A ring of 20 squares around 1/6 of a flux quantum

· · A B C D ·
E F G H ○ I J
K L M ○ ○ N ·
O P Q R S T ·

A flux f = 1/6 threads the hole ○, and the lettered unit squares are field-free, with Neumann walls. Bound the lowest eigenvalue λ₁ of the continuum magnetic Laplacian.

Bounds, including those on the difference between two levels, are rounded outwards (lower ones down, upper ones up). Gaps and that difference come from the printed bounds.

For an upper bound, let ψ have constant modulus, and let its phase change only across the strips from the hole to the outside: C, N, R and S of length 1; BH and IJ of length 2; KLM of length 3; EFGH of length 4. They cross at right angles in H, and add like resistors, to Σ1/length = 67/12, so λ₁ ≤ (π/3)²/(20×67/12) ≤ 0.00983.

From below, split ψ into its means on the squares and a remainder, which costs at least π². That gives 1/λ₁ ≤ 1/a + 1/π², where a is the lowest level of the squares' graph Laplacian, with the phase π/3 on QR. Less 0.00527, that matrix has these Gaussian pivots:

square | neighbours | diagonal | pivot
A | B G | 1.99473 | 1.995
B | A C H | 2.99473 | 2.493
C | B D | 1.99473 | 1.594
D | C I | 1.99473 | 1.367
E | F K | 1.99473 | 1.995
F | E G L | 2.99473 | 2.493
G | A F H M | 3.99473 | 2.955
H | B G | 1.99473 | 0.896
I | D J N | 2.99473 | 2.205
J | I | 0.99473 | 0.541
K | E L O | 2.99473 | 2.370
L | F K M P | 3.99473 | 2.848
M | G L Q | 2.99473 | 1.847
N | I T | 1.99473 | 1.148
O | K P | 1.99473 | 1.430
P | L O Q | 2.99473 | 1.427
Q | M P R | 2.99473 | 1.084
R | Q S | 1.99473 | 1.072
S | R T | 1.99473 | 1.062
T | N S | 1.99473 | 2.7×10⁻⁵

All 20 are positive, so a > 0.00527 and λ₁ ≥ 0.00526. On Crouzeix–Raviart triangles of diameter h:

h | edges | Liu's bound | linear Ritz | gap/Ritz | time
1 | 135 | 0.00574 | 0.00713 | 19% | 10 ms
1/2 | 510 | 0.00608 | 0.00664 | 8.4% | 30 ms
1/4 | 1980 | 0.00624 | 0.00647 | 3.6% | 50 ms
1/8 | 7800 | 0.006304 | 0.006392 | 1.4% | 0.2 s

Given Liu's bound on a higher level, Lehmann–Goerisch with quartic elements encloses two.

f | graph bound | given | λ₁ | λ₂ | strips' bound
1/12 | 0.00132 | λ₃ ≥ 0.367 | 0.001605 to 0.001606 | 0.1685 to 0.1686 | π²/4020 ≤ 0.00246
1/6 | 0.00526 | λ₃ ≥ 0.385 | 0.006346 to 0.006347 | 0.1538 to 0.1539 | π²/1005 ≤ 0.00983
1/4 | 0.0114 | λ₃ ≥ 0.408 | 0.01395 to 0.01396 | 0.1346 to 0.1347 | 3π²/1340 ≤ 0.0221
1/3 | 0.0196 | λ₃ ≥ 0.431 | 0.02374 to 0.02375 | 0.1148 to 0.1149 | 4π²/1005 ≤ 0.0393
5/12 | 0.0281 | λ₃ ≥ 0.449 | 0.03380 to 0.03382 | 0.09821 to 0.09823 | 5π²/804 ≤ 0.0614
1/2 | 0.0323 | λ₃ ≥ 0.457 | 0.03888 to 0.03889 | 0.09085 to 0.09087 | 3π²/335 ≤ 0.0884

At f = 1/2 they avoid crossing by 0.0519 to 0.0520, and the lower quartic state has these probabilities, in percent and uncertified:

  ·   · 6.6 5.4 3.2 1.6   ·
8.7 8.1 7.1 6.2   ○ 0.6 0.5
8.6 8.0 7.0   ○   ○ 0.1   ·
8.5 7.8 6.3 3.8 1.5 0.4   ·